Four spinless fermions in a triple well, in one dimension

Four spinless fermions (ħ = m = 1) move in the continuum on the whole line, in the potential v(x) = −6/cosh²(x + 2.5) − 6/cosh²(x) − 5/cosh²(x − 2.5). They have the Rydberg-dressed repulsion w(r) = 0.5/[1 + (r/2)⁶]. E is the lowest level, and E′ the second level.

Bounds, including those on v and orbital energies, are rounded outwards (lower ones down, upper ones up). Gaps come from the printed numbers.

Cutting the line at ±9 with Neumann conditions can only lower E, and v ≥ −0.001 outside. With one, two, three or four particles out there, their repulsion dropped and the rest bounded as below, the energy is at least −13.279 − 0.001 = −13.280, −9.537 − 2 × 0.001 = −9.539, −4.974 − 3 × 0.001 = −4.977 or −4 × 0.001 = −0.004. So a lower bound for |x| < 9 holds on the whole line, up to −13.280.

Inside the cuts, orbitals 1 to 6 have energies of at least −4.974, −4.726, −3.930, −2.955, −2.240, −1.551. Dropping w gives E ≥ −4.974 − 4.726 − 3.930 − 2.955 = −16.585.

A preliminary trial state gives E ≤ −15.47. Bazley's inequality w ≥ P[P(w + c)⁻¹P]⁻¹P − c holds for any projection P and shift c > 0. If P keeps the orbital products with energy under the cutoff −15.47 + 6c, all others stay at or above −15.47, and a finite matrix gives the bound. Projected singly, the pairs in the orbitals (1,2,3,4), even or odd under exchange, would trade means for harmonic means:
pair | number | ⟨w⟩ | 1/⟨1/(w + 0.05)⟩ − 0.05
(1,2) odd | 1 | 0.246 − 0.074 ≈ 0.172 | 0.096
(1,3) odd | 1 | 0.161 − 0.006 ≈ 0.155 | 0.070
(1,4) odd | 1 | 0.359 − 0.017 ≈ 0.342 | 0.199
(2,3) odd | 1 | 0.042 − 0.002 ≈ 0.040 | 0.011
(2,4) odd | 1 | 0.289 − 0.014 ≈ 0.275 | 0.097
(3,4) odd | 1 | 0.163 − 0.016 ≈ 0.147 | 0.043
First order is about −16.585 + 0.172 + 0.155 + 0.342 + 0.040 + 0.275 + 0.147 ≈ −15.454. The cutoff −15.17 keeps three states and gives −15.738. The best trial state's main configurations in the first eight orbitals have these uncertified weights.
orbitals | energy | in that matrix's lowest state | in the best trial state
(1,2,3,4) | −4.974 − 4.726 − 3.930 − 2.955 = −16.585 | 0.9980 | 0.9850
(1,2,3,6) | −4.974 − 4.726 − 3.930 − 1.551 = −15.181 | 0.0006 | 0.0048
(1,2,4,5) | −4.974 − 4.726 − 2.955 − 2.240 = −14.895 | left out | 0.0042
(1,2,3,5) | −4.974 − 4.726 − 3.930 − 2.240 = −15.870 | 0.0014 | 0.0021
(1,3,4,5) | −4.974 − 3.930 − 2.955 − 2.240 = −14.099 | left out | 0.0018
(1,2,4,6) | −4.974 − 4.726 − 2.955 − 1.551 = −14.206 | left out | 0.0011
(1,3,4,6) | −4.974 − 3.930 − 2.955 − 1.551 = −13.410 | left out | 0.0003
all others | – | under 0.0005 | 0.0007

Rayleigh–Ritz with walls at ±9 gives upper bounds, and gaps are relative to w's effect, 1.11.
c | cutoff | Neumann states | lower | upper | gap | time
0.05 | −15.17 | 3 | −15.74 | −15.46 | 25% | 30 ms
0.3 | −13.67 | 9 | −15.510 | −15.476 | 3.1% | 30 ms
0.7 | −11.27 | 55 | −15.4828 | −15.4787 | 0.37% | 50 ms
1 | −9.47 | 142 | −15.4813 | −15.4788 | 0.23% | 70 ms
1.5 | −6.47 | 541 | −15.47987 | −15.47907 | 0.072% | 0.19 s
2 | −3.47 | 1445 | −15.47932 | −15.47916 | 0.014% | 1.0 s
So −15.47932 ≤ E ≤ −15.47916. Removing particles in turn leaves three particles in [−13.27817, −13.27793], costing 2.20099 to 2.20139, then two particles in [−9.53621, −9.53620], costing 3.74172 to 3.74197, then one particle in [−4.97379, −4.97378], costing 4.56241 to 4.56243.

The same method encloses the other states.
state | bound without w (inside the cuts) | main orbitals and weight | lower | upper | minus E
second level | −15.870 | (1,2,3,5), 98% | −14.83199 | −14.83121 | [0.64717, 0.64811]
third level | −15.181 | (1,2,3,6), 97% | −14.18617 | −14.18539 | [1.29299, 1.29393]

Other repulsions give:
w | E | E′ − E
0.05/[1 + (r/2)⁶] | [−16.47069, −16.47066] | [0.70885, 0.70890]
0.125/[1 + (r/2)⁶] | [−16.30250, −16.30241] | [0.69867, 0.69885]
0.25/[1 + (r/2)⁶] | [−16.02497, −16.02469] | [0.68152, 0.68206]
0.75/[1 + (r/2)⁶] | [−14.9475, −14.9460] | [0.6104, 0.6162]